LiH₃⁵⁺ as a zigzag: a lower bound from the local energy of a combination of Slater functions

An electron moves around these fixed nuclei, with positions (x, y, z) in bohr:
  1: charge 3 at (0.083, 0.029, 0)
  2: charge 1 at (−0.292, −0.311, 0)
  3: charge 1 at (−0.792, −0.061, 0)
  4: charge 1 at (−1.167, −0.401, 0)
E is the ground-state energy. In atomic units, without the constant repulsion between the nuclei, H = −∇²/2 + V, where V is the sum over the nuclei of −(charge)/(distance from the nucleus). Write Δ for ∇².
A variational calculation with many Gaussians gives E ≈ −8.482 (computed). The task is to prove a lower bound without a basis set.

Terms that are alike share a coefficient, and are written as sums:
  Σ is over all the nuclei
  Σ_A is over nucleus 1
  Σ_B is over nucleus 2
  Σ_C is over nucleus 3
  Σ_D is over nucleus 4
  Σ_K is over the pair (1, 2), 0.51 apart
  Σ_L is over the pair (3, 4), 0.51 apart
  Σ_M is over the pair (2, 3), 0.56 apart
Inside a sum, a is the electron's distance from the first nucleus and b from the second. So |∇a| = 1 and Δa = 2/a, and c = ∇a·∇b is the cosine of the angle between the directions to the two nuclei. Also r² = x² + y² + z².

For a positive function P, which may have cusps but no kink across a surface, the local energy of φ = P is
  W = Hφ/φ = V − ΔP/(2P).
For any state ψ, integration by parts gives ⟨ψ|H − W|ψ⟩ = ∫|∇ψ − ψ∇φ/φ|²/2 ≥ 0, so E ≥ inf W (Barta's inequality). If P is a linear combination of fixed functions, W ≥ a given bound is one linear constraint on the coefficients for each point, so the best bound comes from linear programs, and needs no integrals. Only a few constraints are active. Adding a multiple of f to P changes W at the rate ((V − W)f − Δf/2)/P. The sum of these rates, weighted by the active constraints' Lagrange multipliers, is the rate at which the best bound starts to change, so it gives the coefficient's sign. The exception is an f that outgrows P far away, as a negative coefficient would then make P negative. Limits are for ε → 0⁺. Where W diverges, the constraint is that its leading coefficient is not negative, and the rates are those of that coefficient. The rates use the printed coefficients. Multipliers and optimized values are only computed. The multipliers add up to 1, apart from those where W diverges, and negligible ones are left out. “Proved” means that P > 0 and W ≥ the bound were verified for all configurations by interval arithmetic on boxes, with 1/r as a coordinate far away, and with each pole bounded through its coefficient. Proved bounds are rounded down, and the gaps and their percentages come from the bounds and E as printed.

Far away, W tends to −k²/2 if P falls off as exp(−kr), so the bound can only approach E if k ≤ √(−2E) ≈ 4.12. Start with equal orbitals on all the nuclei, P = Σ(exp(−3.5a)). At a nucleus, W has a pole with coefficient 3.5/P minus the charge. For one nucleus of each kind:
  nucleus 1: P ≈ 1.226, coefficient −0.145
  nucleus 2: P ≈ 1.357, coefficient 1.579
  nucleus 3: P ≈ 1.357, coefficient 1.579
  nucleus 4: P ≈ 1.226, coefficient 1.855
A negative pole leaves W unbounded below, so this gives no bound.

Each new term comes from a scan of simple ones, with exponents and constants sized from the variational calculation. Every candidate in turn is added, with all the coefficients roughly optimized, and is set aside if that fails or makes them very large. One of the rest is picked by how close its bound comes to the computed E, with a penalty for a long formula. The other candidates shown are sampled afterwards, favouring those that gain, but leaving out any that beat it or nearly tie. Pairs of the candidates shown are tried too, though some may be skipped. A pair is kept only if it looks clearly better than those tried that include the term picked and have no tiny coefficient. The search also tries dropping a term that it added earlier. These tries are reported only when they are adopted.

Round 1. About 140 candidates are tried for a term βf, including these:
  f = Σ_L((b − a) exp(−3.5b)), Δf = Σ_L((−2/a + 2/b − 14 + 7a/b − 12.25a + 12.25b + 7c) exp(−3.5b)).
  f = Σ_M(a² exp(−3.5b)), Δf = Σ_M((6 − 7a²/b + 12.25a² − 14ac) exp(−3.5b)). It outgrows P far away, so β ≥ 0.
  f = Σ_A(exp(−3.5a)), Δf = Σ_A((12.25 − 7/a) exp(−3.5a)).
  f = Σ_L(exp(−3.5a − 1.75b)), Δf = Σ_L((−7/a − 3.5/b + 3.0625(5 + 4c)) exp(−3.5a − 1.75b)).
  f = Σ_L((a + b) exp(−1.75a − 1.75b)), Δf = Σ_L((2/a − 3.5(a + b)/a + 2/b − 3.5(a + b)/b − 7(1 + c) + 6.125(1 + c)(a + b)) exp(−1.75a − 1.75b)). It outgrows P far away, so β ≥ 0.
  f = Σ_B(exp(−3.5a)), Δf = Σ_B((12.25 − 7/a) exp(−3.5a)).
With all the coefficients optimized again:
  f | best β | bound
  Σ_L((b − a) exp(−3.5b)) | −14 | −395.3
  Σ_M(a² exp(−3.5b)) | no bound
  Σ_A(exp(−3.5a)) | 2.8 | −11.1
  Σ_L(exp(−3.5a − 1.75b)) | no bound
  Σ_L((a + b) exp(−1.75a − 1.75b)) | no bound
  Σ_B(exp(−3.5a)) | −0.64 | −12.2
Keep Σ_A(exp(−3.5a)), so that P = Σ(exp(−3.5a)) + β Σ_A(exp(−3.5a)).
With β = 3, E ≥ −11.2 is proved, which leaves a gap of 2.7 to the computed E.
At the optimum, the active constraint is:
  (1) (−0.19, −0.08, 0), 0.25 from nucleus 2: multiplier 1

Round 2. About 140 candidates are tried for a term γf, including these:
  f = Σ_A(a² exp(−10a)), Δf = Σ_A((6 − 60a + 100a²) exp(−10a)).
  f = Σ_K(exp(−1.75a − 1.75b)), Δf = Σ_K((−3.5/a − 3.5/b + 6.125(1 + c)) exp(−1.75a − 1.75b)).
  f = Σ_A(exp(−6a)), Δf = Σ_A((36 − 12/a) exp(−6a)).
  f = Σ_A(a² exp(−6a)), Δf = Σ_A((6 − 36a + 36a²) exp(−6a)).
  f = x exp(−3.5√(0.2 + r²))/(0.2 + r²), Δf = (−17.5x/((0.2 + r²)√(0.2 + r²)) − 10x/(0.2 + r²)² + 12.25r²x/(0.2 + r²)² + 17.5r²x/((0.2 + r²)²√(0.2 + r²)) + 8r²x/(0.2 + r²)³) exp(−3.5√(0.2 + r²)).
With all the coefficients optimized again:
  f | rate at (1) | best γ | bound
  Σ_A(a² exp(−10a)) | 0.027 | 12 | −10.86
  Σ_K(exp(−1.75a − 1.75b)) | 1.2 | 2.3 | −10.04
  Σ_A(exp(−6a)) | −0.28 | −0.52 | −10.96
  Σ_A(a² exp(−6a)) | 0.021 | 14 | −10.96
  x exp(−3.5√(0.2 + r²))/(0.2 + r²) | −1.8 | −1.6 | −10.12
Keep Σ_K(exp(−1.75a − 1.75b)), so that P = Σ(exp(−3.5a)) + β Σ_A(exp(−3.5a)) + γ Σ_K(exp(−1.75a − 1.75b)).
With γ = 2 and β = 2.5, E ≥ −10.06 is proved, which leaves a gap of 1.6.
At the optimum, the active constraints are:
  (1) (−0.44, 0.05, 0), 0.37 from nucleus 3: multiplier 1
  (2) (0.083 + ε, 0.029, 0), on nucleus 1: the coefficient of 1/ε in W, multiplier 1.5

Round 3. About 140 candidates are tried for a term δf, including these:
  f = Σ_M((a − b)² exp(−1.75a − 1.75b)), Δf = Σ_M((4(a − b)/a − 3.5(a − b)²/a − 4(a − b)/b − 3.5(a − b)²/b + 4(1 − c) + 6.125(1 + c)(a − b)²) exp(−1.75a − 1.75b)).
  f = Σ_M((a − b) exp(−3.5a)), Δf = Σ_M((2/a − 2/b − 14 + 7b/a + 12.25a − 12.25b + 7c) exp(−3.5a)).
  f = Σ_C(exp(−3.5a)), Δf = Σ_C((12.25 − 7/a) exp(−3.5a)).
  f = x exp(−3.5√(0.5 + r²))/(0.5 + r²), Δf = (−17.5x/((0.5 + r²)√(0.5 + r²)) − 10x/(0.5 + r²)² + 12.25r²x/(0.5 + r²)² + 17.5r²x/((0.5 + r²)²√(0.5 + r²)) + 8r²x/(0.5 + r²)³) exp(−3.5√(0.5 + r²)).
With all the coefficients optimized again:
  f | rates at (1), (2) | weighted sum | best δ | bound
  Σ_M((a − b)² exp(−1.75a − 1.75b)) | −0.37, −0.0082 | −0.38 | −3.1 | −9.40
  Σ_M((a − b) exp(−3.5a)) | 0.65, 0.042 | 0.71 | 1.1 | −9.54
  Σ_C(exp(−3.5a)) | 0.22, −0.030 | 0.18 | 6.4 | −9.86
  x exp(−3.5√(0.5 + r²))/(0.5 + r²) | −0.20, −0.0089 | −0.21 | −5.4 | −9.42
Keep Σ_M((a − b)² exp(−1.75a − 1.75b)), so that P = Σ(exp(−3.5a)) + β Σ_A(exp(−3.5a)) + γ Σ_K(exp(−1.75a − 1.75b)) + δ Σ_M((a − b)² exp(−1.75a − 1.75b)).
With δ = −3, γ = 3.6 and β = 4, E ≥ −9.43 is proved, which leaves a gap of 0.95.
At the optimum, the active constraints are:
  (1) (−0.28, 0.14, 0), 0.38 from nucleus 1: multiplier 0.88
  (2) (−0.73, 0.12, 0), 0.19 from nucleus 3: multiplier 0.12
  (3) (0.083 + ε, 0.029, 0), on nucleus 1: the coefficient of 1/ε in W, multiplier 0.83

Round 4. So far k = 3.5. Try other values in P = Σ(exp(−ka)) + β Σ_A(exp(−ka)) + γ Σ_K(exp(−0.5ka − 0.5kb)) + δ Σ_M((a − b)² exp(−0.5ka − 0.5kb)), optimizing the coefficients for each:
  k = 2.9: −14.17
  k = 3.2: −10.60
  k = 3.5: −9.40
  k = 3.8: −9.53
  k = 4.1: −10.03
So k stays at 3.5.

Round 5. About 140 candidates are tried for a term ηf, including these:
  f = Σ_K(ab exp(−1.75a − 1.75b)), Δf = Σ_K((2a/b + 2b/a − 3.5a(2 + c) − 3.5b(2 + c) + 2c + 6.125ab(1 + c)) exp(−1.75a − 1.75b)). It outgrows P far away, so η ≥ 0.
  f = Σ_K(exp(−0.7a − 2.8b)), Δf = Σ_K((−1.4/a − 5.6/b + 0.49(17 + 8c)) exp(−0.7a − 2.8b)).
  f = x exp(−3.5√(0.5 + r²))/(0.5 + r²).
  f = y² exp(−3.5√(0.5 + r²))/(0.5 + r²), Δf = (2/(0.5 + r²) − 24.5y²/((0.5 + r²)√(0.5 + r²)) − 14y²/(0.5 + r²)² + 12.25r²y²/(0.5 + r²)² + 17.5r²y²/((0.5 + r²)²√(0.5 + r²)) + 8r²y²/(0.5 + r²)³) exp(−3.5√(0.5 + r²)).
  f = Σ_D(a exp(−6a)), Δf = Σ_D((2/a − 24 + 36a) exp(−6a)).
  f = Σ_C(a³ exp(−3.5a)), Δf = Σ_C((12a − 28a² + 12.25a³) exp(−3.5a)). It outgrows P far away, so η ≥ 0.
With all the coefficients optimized again:
  f | rates at (1), (2), (3) | weighted sum | best η | bound
  Σ_K(ab exp(−1.75a − 1.75b)) | −0.024, 0.0046, −0.031 | −0.046 | no gain (meaning under about 1% of what is left to gain)
  Σ_K(exp(−0.7a − 2.8b)) | −0.011, −0.25, −0.084 | −0.11 | −0.87 | −9.30
  x exp(−3.5√(0.5 + r²))/(0.5 + r²) | −0.15, −0.018, −0.0061 | −0.14 | −5.5 | −9.05
  y² exp(−3.5√(0.5 + r²))/(0.5 + r²) | −0.027, −0.021, −0.000062 | −0.026 | −3.5 | −9.33
  Σ_D(a exp(−6a)) | −0.0087, −0.050, −0.00021 | −0.014 | −1.2 | −9.38
  Σ_C(a³ exp(−3.5a)) | −0.038, −0.31, −0.014 | −0.082 | no gain
Keep x exp(−3.5√(0.5 + r²))/(0.5 + r²), so that P = Σ(exp(−3.5a)) + β Σ_A(exp(−3.5a)) + γ Σ_K(exp(−1.75a − 1.75b)) + δ Σ_M((a − b)² exp(−1.75a − 1.75b)) + ηx exp(−3.5√(0.5 + r²))/(0.5 + r²).
With η = −5.5, δ = −2.3, γ = 3 and β = 4.5, E ≥ −9.07 is proved, which leaves a gap of 0.59.
At the optimum, the active constraints are:
  (1) (−0.11, 0.02, 0), 0.19 from nucleus 1: multiplier 0.43
  (2) (−0.64, 0.12, 0), 0.24 from nucleus 3: multiplier 0.3
  (3) (0.28, −0.27, 0), 0.36 from nucleus 1: multiplier 0.27

Round 6. About 130 candidates are tried for a term ζf, including these:
  f = Σ_K(exp(−2.8a − 0.7b)), Δf = Σ_K((−5.6/a − 1.4/b + 0.49(17 + 8c)) exp(−2.8a − 0.7b)).
  f = Σ_L(b² exp(−3.5a)), Δf = Σ_L((6 − 7b²/a + 12.25b² − 14bc) exp(−3.5a)). It outgrows P far away, so ζ ≥ 0.
  f = Σ_K(ab exp(−1.75a − 1.75b)). It outgrows P far away, so ζ ≥ 0.
  f = Σ_L(exp(−3.5a − 1.75b)).
  f = Σ_K(exp(−3.5b)/(1 + a)), Δf = Σ_K((−7/(b(1 + a)) + 12.25/(1 + a) − 2/(a(1 + a)²) + 7c/(1 + a)² + 2/(1 + a)³) exp(−3.5b)).
  f = y exp(−6√(0.5 + r²)), Δf = (36r²y/(0.5 + r²) + 6r²y/((0.5 + r²)√(0.5 + r²)) − 30y/√(0.5 + r²)) exp(−6√(0.5 + r²)).
With all the coefficients optimized again:
  f | rates at (1), (2), (3) | weighted sum | best ζ | bound
  Σ_K(exp(−2.8a − 0.7b)) | 0.18, −0.17, 0.14 | 0.064 | 3.6 | −8.84
  Σ_L(b² exp(−3.5a)) | −0.24, 1.7, −0.051 | 0.39 | 0.098 | −9.02
  Σ_K(ab exp(−1.75a − 1.75b)) | −0.12, 0.014, −0.013 | −0.051 | no gain
  Σ_L(exp(−3.5a − 1.75b)) | −0.052, 0.078, −0.0095 | −0.0015 | no gain
  Σ_K(exp(−3.5b)/(1 + a)) | −0.16, −0.18, −0.11 | −0.15 | −0.80 | −8.94
  y exp(−6√(0.5 + r²)) | 0.00056, 0.00088, −0.011 | −0.0025 | −20 | −9.02
Keep Σ_K(exp(−2.8a − 0.7b)), so that P = Σ(exp(−3.5a)) + β Σ_A(exp(−3.5a)) + γ Σ_K(exp(−1.75a − 1.75b)) + δ Σ_M((a − b)² exp(−1.75a − 1.75b)) + ηx exp(−3.5√(0.5 + r²))/(0.5 + r²) + ζ Σ_K(exp(−2.8a − 0.7b)).
With ζ = 3.6, η = −3.7, δ = −2.5, γ = 0.4 and β = 1.66, E ≥ −8.86 is proved, which leaves a gap of 0.38.

So far, P = Σ(exp(−3.5a)) + 1.66 Σ_A(exp(−3.5a)) + 0.4 Σ_K(exp(−1.75a − 1.75b)) − 2.5 Σ_M((a − b)² exp(−1.75a − 1.75b)) − 3.7x exp(−3.5√(0.5 + r²))/(0.5 + r²) + 3.6 Σ_K(exp(−2.8a − 0.7b))
gives E ≥ −8.86. The gap is 4.5% of the binding energy, −E.

The search went further. Those steps are left out, as each gained little or was not proved, but they did lead to a better bound. The best one proved is E ≥ −8.82, which leaves a gap of 0.34, and comes from
  P = Σ(exp(−3.5a)) + 1.32 Σ_A(exp(−3.5a)) − 2.2 Σ_M((a − b)² exp(−1.75a − 1.75b)) − 3.6x exp(−3.5√(0.5 + r²))/(0.5 + r²) + 4.3 Σ_K(exp(−2.8a − 0.7b)) − 0.65 Σ_D(exp(−3.5a)).